Weighted clusters for a compass-type model on the line graph of the simple cubic lattice, K = (1, 1)

Spins 1/2 with Pauli matrices σ = (X, Y, Z) sit on the infinite line graph of the simple cubic lattice (a site on each of its bonds, with two sites joined if those bonds meet). Its 3D cell has three sites (A1 to A3), and A2(1,0,0) is A2 shifted by (1,0,0) cells. Each cell's 15 bonds form two symmetry classes:
class 1, K₁ = 1: x-bonds A1–A2, A1–A2(1,0,0), A1–A2(0,−1,0), A1–A2(1,−1,0), A1–A3, A1–A3(0,−1,0), A1–A3(0,0,−1), A1–A3(0,−1,−1), A2–A3, A2–A3(−1,0,0), A2–A3(0,0,−1), A2–A3(−1,0,−1) (making a connected net)
class 2, K₂ = 1: y-bonds A1–A1(0,1,0), A2–A2(1,0,0), A3–A3(0,0,1) (making chains)
H = Σ K σᵞᵢσᵞⱼ counts each bond once. Here γ is the bond's own axis. Bound the ground-state energy per site, e.

Bounds are rounded outwards (lower ones down, upper ones up). Unless stated otherwise, gaps and percentages come from the printed numbers.

Let k₁, k₂ be the means of ⟨σᵞσᵞ⟩ over each class. Then e = 4k₁ + k₂. A site's half of its bonds splits by axis into anticommuting sums, with norms (4, 1) at A1. Their squares add, so e ≥ −√(4² + 1²) ≥ −4.1232.

Any state bounds e from above. These repeat a unit along the given cell vectors, perhaps with commuting or disjoint gates on top, so that interval arithmetic can evaluate them on the infinite lattice.
optimized unit | repeated by | e ≤
six unentangled spins | (1,1,0) (1,0,1) (0,1,1) | −1.6666
six spins with 30 commuting gates exp(−iθSᶻSᶻ), one a bond, in local axes | (1,1,0) (1,0,1) (0,1,1) | −1.7080
one 12-site cluster | (1,1,−2) (1,0,1) (0,1,1) | −1.6903
one 12-site cluster joined by three 4-site gates | (1,1,0) (1,0,−2) (1,−1,0) | −1.7065

For Anderson's cluster bound, spread one cell's total couplings, 12 for k₁ and 3 for k₂, over the matching terms in a cluster, to make an operator W. Averaged over its symmetry copies, ⟨W⟩ = 3e in the ground state, so e ≥ λ/3 for its lowest eigenvalue λ. The weights can be tuned, and other terms added with weights that cancel over equivalent places, since neither changes that average. These are six of 50 clusters tried with tuned weights, each the best trade-off of bound and simplicity in its size range, except II, picked as a weaker contrast:
I, a class-1 triangle with two of its 18 neighbours: A1, A2, A3, A2(1,0,0), A2(−1,0,0)
II, a 6-site simplex: A1, A2, A3, A1(0,1,0), A2(1,0,0), A3(0,0,−1)
III, a 6-site simplex with one of its 30 neighbours: A1, A2, A3, A1(0,1,0), A2(1,0,0), A3(0,0,−1), A2(−1,0,0)
IV, a class-1 triangle with six of its 18 neighbours: A1, A2, A3, A1(0,1,0), A2(1,0,0), A3(0,0,−1), A1(0,−1,0), A2(−1,0,0), A3(0,0,1)
V, a 5-site simplex with six of its 26 neighbours: A1, A2, A3, A1(0,1,0), A3(0,0,−1), A2(1,0,0), A2(−1,0,0), A1(0,−1,0), A3(0,0,1), A1(0,2,0), A3(0,0,−2)
VI, a 6-site simplex with six of its 30 neighbours: A1, A2, A3, A1(0,1,0), A2(1,0,0), A3(0,0,−1), A1(0,−1,0), A2(−1,0,0), A3(0,0,1), A1(0,2,0), A2(2,0,0), A3(0,0,−2)

The table has certified lower bounds on e, with the number of free weights in brackets. The gap is from a row's best bound to the best trial state's energy, relative to that energy's magnitude, 1.7080.
cluster | sites | bonds by class | equal weights | tuned weights | added pair terms | added four-site terms | gap | seconds
I | 5 | 5+2 | −2.5178 | −2.0328 (3) | −2.0328 (9) | −2.0328 (12) | 19% | <0.1
II | 6 | 12+3 | −2.0551 | none free | none free | none free | 20% | 0.2
III | 7 | 12+4 | −2.0168 | −1.9868 (4) | −1.8633 (12) | −1.8379 (60) | 7.6% | 0.6
IV | 9 | 12+6 | −1.8997 | −1.8856 (3) | −1.8220 (12) | not run | 6.7% | 0.3
V | 11 | 12+8 | −1.9012 | −1.8856 (5) | −1.8169 (30) | not run | 6.4% | 5
VI | 12 | 12+9 | −1.8861 | −1.8856 (1) | −1.8162 (3) | not run | 6.3% | 2
On VI, tuned weights close 0.28% of the gap from −1.8861 and added pair terms 39%. The 5 sites of I beat the 6 of II by 0.0223.

Number the sites of IV from 1 to 9. Each row's terms share its weight evenly.
for | terms | equal weight | mean in a ground state of that W | tuned weight
k₁ | 1–2, 1–3, 2–3 | 3 | −0.307 | 5.5
k₁ | 1–5, 1–6, 2–4, 2–6, 3–4, 3–5 | 6 | −0.317 | 6
k₁ | 4–5, 4–6, 5–6 | 3 | −0.325 | 0.5
k₂ | 1–4, 2–5, 3–6 | 1.5 | −0.658 | 0.8
k₂ | 1–7, 2–8, 3–9 | 1.5 | −0.610 | 2.2
Equal weights let k₁ be −0.325 on 4–5 but −0.307 on the equivalent 1–2. Tuning gives these two terms the weights 0.17 and 1.8, and both means become −0.315 in a mixture of the tuned W's lowest states. With these rounded weights, interval Cholesky factorization proves W ≥ −5.6567, so e ≥ −1.8856.

That optimum still tells apart operators that the lattice makes equivalent. Added terms equalize the sets (a) and (b) in turn, each the best of up to four tried, using two of the nine further free weights.
set | added terms | mean just before its turn | weight
(a) | X₁X₄, X₂X₅, X₃X₆ | 0.631 | 1.664
(a) | X₃X₉, X₁X₇, X₂X₈ | 0.000 | −1.664
(b) | Z₁Z₄, Z₂Z₅, Z₃Z₆ | 0.201 | −1.537
(b) | Z₃Z₉, Z₁Z₇, Z₂Z₈ | 0.250 | 1.537
The five earlier weights are now 4.484, 5.865, 1.651, 0.664, 2.336. With this rounding, W ≥ −5.4668, so e ≥ −1.8223, a gain of 0.0633. With unrounded weights, the two steps bring 78% and 22% of the gain. The table's −1.8220 comes from a separate certificate, with all twelve free weights tuned to seven decimals.

The best lower bound is the table's entry for VI with added pair terms, whose certificate isn't printed. So −1.8162 ≤ e ≤ −1.7080, which is 0.0414 to 0.1496 below the unentangled state's −1.6666.
uncertified mean | optimum of cluster VI | best trial state | difference × coefficient in e
k₁ | −0.3167 | −0.3232 | −0.0260
k₂ | −0.5493 | −0.4154 | 0.1339
The last column adds up to 0.1079, which differs from cluster VI's gap of 0.1082 owing to rounding.

Retuning cluster V, without added terms, at other values of K₂ gives these bounds, beside its uncertified means:
K₂ | e ≥ | k₁ | k₂
0.25 | −1.4570 | −0.33 | −0.52
0.5 | −1.5906 | −0.33 | −0.55
0.75 | −1.7334 | −0.32 | −0.59
1.25 | −2.0472 | −0.30 | −0.67
1.5 | −2.2182 | −0.29 | −0.70
2 | −2.5864 | −0.26 | −0.77
Used as a trial state at another K₂, the original ground state has energy e + (k₂)(K₂ − 1), which can't be below that row's bound. Since e ≤ −1.7080, K₂ = 2 gives k₂ ≥ (−2.5864 + 1.7080)/1 ≥ −0.879 and K₂ = 0.25 gives k₂ ≤ (−1.4570 + 1.7080)/(−0.75) ≤ −0.334.